Is FBeBr linear or bent?

Let ρ be the departure of the F–Be–Br angle of FBeBr from 180°, in radians, and model the bend as motion in a whole plane with radius ρ. In cm⁻¹,

H = −3.24∇² + V, V = 5708ρ² + 753ρ⁴.

V was fitted to CCSD(T)/def2-TZVPP energies along a relaxed scan to ρ = 0.8 (rms error under 0.5 cm⁻¹), and K = 3.24 comes from the mass-weighted length of that path's inner part; the rounded numbers define H. Its levels E(n, ℓ) have n radial nodes and angular momentum ℓ. Bound γ = 1 − 4[E(0,1) − E(0,0)]/[E(1,0) − E(0,0)], which is −1 for a harmonic linear molecule and +1 for a rigidly bent one. All claims are about this model, not about experiment.

Bounds, including derived ones, are rounded outwards (lower ones down, upper ones up). Slacks come from the printed numbers.

V is lowest at 180°, with harmonic quantum 2√(3.24·5708) = 272.0. Put t = ρ². The uncertainty relation in sector ℓ is ⟨−∇²⟩⟨t⟩ ≥ (ℓ + 1)², so a line under V(t) gives a bound. V exceeds its tangent at t = b by 753(t − b)². For ℓ = 0, b = 0.02 gives −0.301 + 2√(3.24·5738.12), so E(0,0) ≥ 272.40. For ℓ = 1, b = 0.05 gives −1.883 + 4√(3.24·5783.3), so E(0,1) ≥ 545.66. For ℓ = 2, b = 0.07 gives −3.69 + 6√(3.24·5813.42), so E(0,2) ≥ 819.7.

From above, the radial function ρ^p exp(−kt) has ⟨tʲ⟩ = (p + 1)…(p + j)/(2k)ʲ and kinetic energy 2Kk(1 + ℓ²/p), or 2Kk at ℓ = 0. For ℓ = 0, p = 0 and k = 21.1 give kinetic energy 136.72800 and ⟨V⟩ = 135.26066 + 0.84567, so E(0,0) ≤ 272.8344. For ℓ = 1, p = 1 and k = 21.2 give kinetic energy 274.75200 and ⟨V⟩ = 269.24528 + 2.51313, so E(0,1) ≤ 546.5105. For ℓ = 2, p = 2 and k = 21.2 give kinetic energy 412.12800 and ⟨V⟩ = 403.86792 + 5.02625, so E(0,2) ≤ 821.0222.

Barta's bound, the least local energy Hψ/ψ of a nodeless radial function, can follow the shape of V. The function exp(−23.0334t)(1 + 0.708t)^2.8 has local energy

(272.821 + 387.54t + 87.0258t² + 480.889t³ + 377.452t⁴)/(1 + 0.708t)²,

which dips to 272.8210 at t = 0 and 272.8204 at t = 0.049. The table gives its minimum, checked by Sturm's theorem, and each bound's slack, which is its distance to the opposite bound in the last row of the final table, relative to the zero-point energy 272.8.

ℓ | Barta's function | bound | slack | slack of the tangent | slack from above
0 | exp(−23.0334t)(1 + 0.708t)^2.8 | 272.820 | 0.0050% | 0.16% | 0.00030%
1 | ρ exp(−23.9992t)(1 + 0.478t)^6.1 | 546.481 | 0.010% | 0.31% | 0.00081%
2 | ρ² exp(−24.0556t)(1 + 0.482t)^6.1 | 820.966 | 0.019% | 0.48% | 0.0021%

E(1,0) has a node, so Barta's bound does not reach it. Write V = −7.084977 + 5854.082ρ² + 753(ρ² − 0.097)², and replace the square of R = ρ² − 0.097 by RPR ≤ R², where P projects on N states of the oscillator in front, as Bazley and Fox do. That lowers every level and leaves a finite matrix. With Ritz values from above, in N + 1 states:

N | E(0,0) | E(0,1) | E(0,2) | E(1,0) | γ | time
1 | [272.42, 272.84] | [545.67, 546.52] | [819.7, 821.1] | [819.6, 821.9] | [−1.006, −0.986] | 10 ms
2 | [272.83357, 272.83360] | [546.50828, 546.50830] | [821.01647, 821.01651] | [820.1, 821.9] | [−1.0004, −0.9937] | 10 ms
3 | [272.83359, 272.83360] | [546.50828, 546.50830] | [821.01648, 821.01651] | [821.85378, 821.85383] | [−0.993914, −0.993913] | 10 ms

So in this model FBeBr is close to the linear limit. E(1,0) − E(0,2), which is zero for an oscillator, lies in [0.83727, 0.83735]; first order in 753ρ⁴ gives 2·753·3.24/5708 = 0.855.

Gaps and ratios use the printed bounds unless stated. Intermediate decimals and uncertified values are each rounded from full precision. The verdict uses the row N = 3.